A lower bound from overlapping impurity models for a 12-site piece of the triangular lattice in the attractive Hubbard model

The sites, with one orbital each, lie on a triangular grid:

 1   2   3   4
           5   6
     7   8   9  10
  11  12

The 18 nearest-neighbour bonds are 1–2–3–4–5–6, 7–8–9–10, 11–12, 3–5, 4–6, 5–8, 5–9, 6–9, 6–10, 7–11, 7–12 and 8–12. The Hamiltonian is H = −t Σ hᵢⱼ + U Σ nᵢ↑nᵢ↓, where hᵢⱼ = Σσ (c†ᵢσ cⱼσ + h.c.) hops along a bond. Here t = 1 and U = −3, so energies are in units of t.

We bound E₀, the lowest energy of this finite lattice model with 12 electrons, by writing H as small impurity models plus free electrons.

Bounds are rounded outwards (lower ones down, upper ones up, after a tiny safety margin that can shift even round values). Gaps and their percentages come from the printed numbers.

The one-electron levels are −3.567, −2.462, −1.616, −0.851, −0.443, 0.374, 0.784, 1, 1.250, 1.581, 1.798 and 2.153, so 12 free electrons close a shell below a gap of 0.410. The best determinant found gives −27.162 and a Lanczos vector of spin 0 over 853,776 determinants gives E₀ ≤ −28.394. The difference, 1.232, serves as the correlation energy.

Let P be the spin-summed density matrix of free electrons at a temperature τ. For τ = 1, the best of seven tried for single sites, the chemical potential is 0.18 and the occupations, each rounded from its full value, are 1.95, 1.87, 1.71, 1.47, 1.30, 0.90, 0.71, 0.61, 0.51, 0.39, 0.33 and 0.24. In P, site i is tied to just one other orbital, its bath fᵢ ∝ Σ Pᵢⱼcⱼ over j ≠ i. Since −3n↑n↓ = −1.5(n − 1)² − 1.5(n − 1), we take from H, for each site, the two-orbital piece −1.5(nᵢ − 1)² − vΣσ(c†ᵢσfᵢσ + h.c.) + a(nᵢ − 1) + b(Σσ f†ᵢσfᵢσ − 1), with fᵢ normalized. What remains has no interaction, and the lowest energies of all the parts add up to a lower bound, although the fᵢ overlap. A piece's lowest energy is taken over all electron numbers. Below, fᵢ is row i of 100P, rounded and without its smallest entries, for the first of the equivalent sites; v, a and b are tuned; and the slack is the piece's mean in the symmetry-averaged trial state less its bound.

sites | fᵢ ∝ | v | a | b | energy ≥ | slack
1 | 43c₂ − 2c₄ − 2c₅ | 0.47 | −0.31 | −0.18 | −1.9901 | 0.028
2 | 43c₁ + 39c₃ − 4c₆ − 3c₄ − 2c₅ | 0.58 | −0.34 | −0.29 | −2.1344 | 0.059
3 | 39c₂ + 35c₄ + 32c₅ − 6c₉ − 5c₆ − 5c₁₀ − 3c₈ | 0.65 | −0.38 | −0.37 | −2.2510 | 0.093
4 | 35c₃ + 33c₅ + 33c₆ − 9c₉ − 7c₈ − 5c₁₀ − 3c₂ − 2c₁ | 0.6 | −0.25 | −0.28 | −2.1662 | 0.127
5 | 33c₄ + 32c₃ + 32c₈ + 30c₉ + 27c₆ − 7c₁₀ − 3c₇ − 3c₁₁ − 3c₁₂ − 2c₁ − 2c₂ | 0.72 | −0.13 | −0.31 | −2.4001 | 0.133
6 | 36c₁₀ + 33c₄ + 31c₉ + 27c₅ − 7c₈ − 5c₃ − 4c₂ − 2c₇ + 2c₁₁ − 2c₁₂ | 0.59 | −0.15 | −0.25 | −2.1599 | 0.128
7, 12 | 36c₁₁ + 36c₁₂ + 33c₈ − 3c₅ − 3c₉ − 2c₆ | 0.64 | −0.17 | −0.34 | −2.2622 | 0.094
8 | 33c₇ + 33c₉ + 33c₁₂ + 32c₅ − 7c₄ − 7c₆ − 5c₁₀ − 5c₁₁ − 3c₃ | 0.66 | −0.37 | −0.41 | −2.2801 | 0.132
9 | 36c₁₀ + 33c₈ + 31c₆ + 30c₅ − 9c₄ − 6c₃ − 4c₁₁ − 3c₇ − 3c₁₂ | 0.68 | −0.16 | −0.28 | −2.3162 | 0.120
10 | 36c₆ + 36c₉ − 7c₅ − 5c₃ − 5c₄ − 5c₈ | 0.55 | −0.33 | −0.26 | −2.0901 | 0.090
11 | 36c₇ + 36c₁₂ − 5c₈ − 4c₉ − 3c₅ + 2c₆ | 0.54 | −0.31 | −0.26 | −2.0701 | 0.116

The 12 pieces add up to at least −26.3826. H's one-body matrix less theirs has eigenvalues e = −0.6734, 0.2709, 0.3890, 0.4769, 0.5318, 0.5319, 0.5332, 0.5393, 0.7284, 0.8334, 1.1100 and 1.3686, and the remainder is Σ e(n − 1) over those orbitals. With 12 electrons Σ e(n − 1) is at least −3.586, so E₀ ≥ −3.586 − 26.3826 = −29.9686. The 12 pieces' slacks add up to 1.214, which is 77% of the 1.5746 between this and the upper bound. The pieces take so much hopping that the gap at the Fermi level shrinks from 0.410 to almost nothing in the remainder.

With P unrounded, τ sets how far the baths reach. A piece can also be a bond with its baths (orthogonalized to it and each other), any one-body terms and tuned shares of U. Each bound is found and verified in about 0.3 s for sites and 1.9 s for bonds, and gaps are shares of the correlation energy.

τ | neighbours' share of Σ Pᵢⱼ², i ≠ j | E₀ ≥ from 12 sites | gap | E₀ ≥ from 18 bonds | gap
0.1 | 82% | −30.806 | 196% | −29.191 | 65%
0.2 | 85% | −30.378 | 161% | −29.223 | 67%
0.3 | 88% | −30.181 | 145% | −29.205 | 66%
0.5 | 92% | −30.012 | 131% | −29.119 | 59%
0.7 | 95% | −29.928 | 125% | −29.070 | 55%
1 | 98% | −29.876 | 120% | −29.048 | 53%
2 | 99.7% | −29.948 | 126% | −29.096 | 57%

Without baths, the bounds and gaps are −35.132 (547%) for sites, −33.162 (387%) for bonds, −31.340 (239%) for triples and −29.999 (130%) for connected sets of four. At best, −29.048 ≤ E₀ ≤ −28.394. At other U, the best of those temperatures give:

U | best determinant | E₀ ≤ | τ | E₀ ≥ from sites | gap | τ | E₀ ≥ from bonds | gap
−0.5 | −18.7359 | −18.7756 | 0.1 | −18.9184 | 360% | 0.1 | −18.8247 | 124%
−1 | −20.354 | −20.512 | 0.1 | −20.957 | 282% | 0.1 | −20.651 | 88%
−2 | −23.649 | −24.267 | 0.7 | −25.310 | 169% | 0.1 | −24.693 | 69%
−4 | −31.273 | −32.866 | 1 | −34.705 | 115% | 2 | −33.664 | 50%
−8 | −51.712 | −53.243 | 2 | −55.360 | 138% | 2 | −54.067 | 54%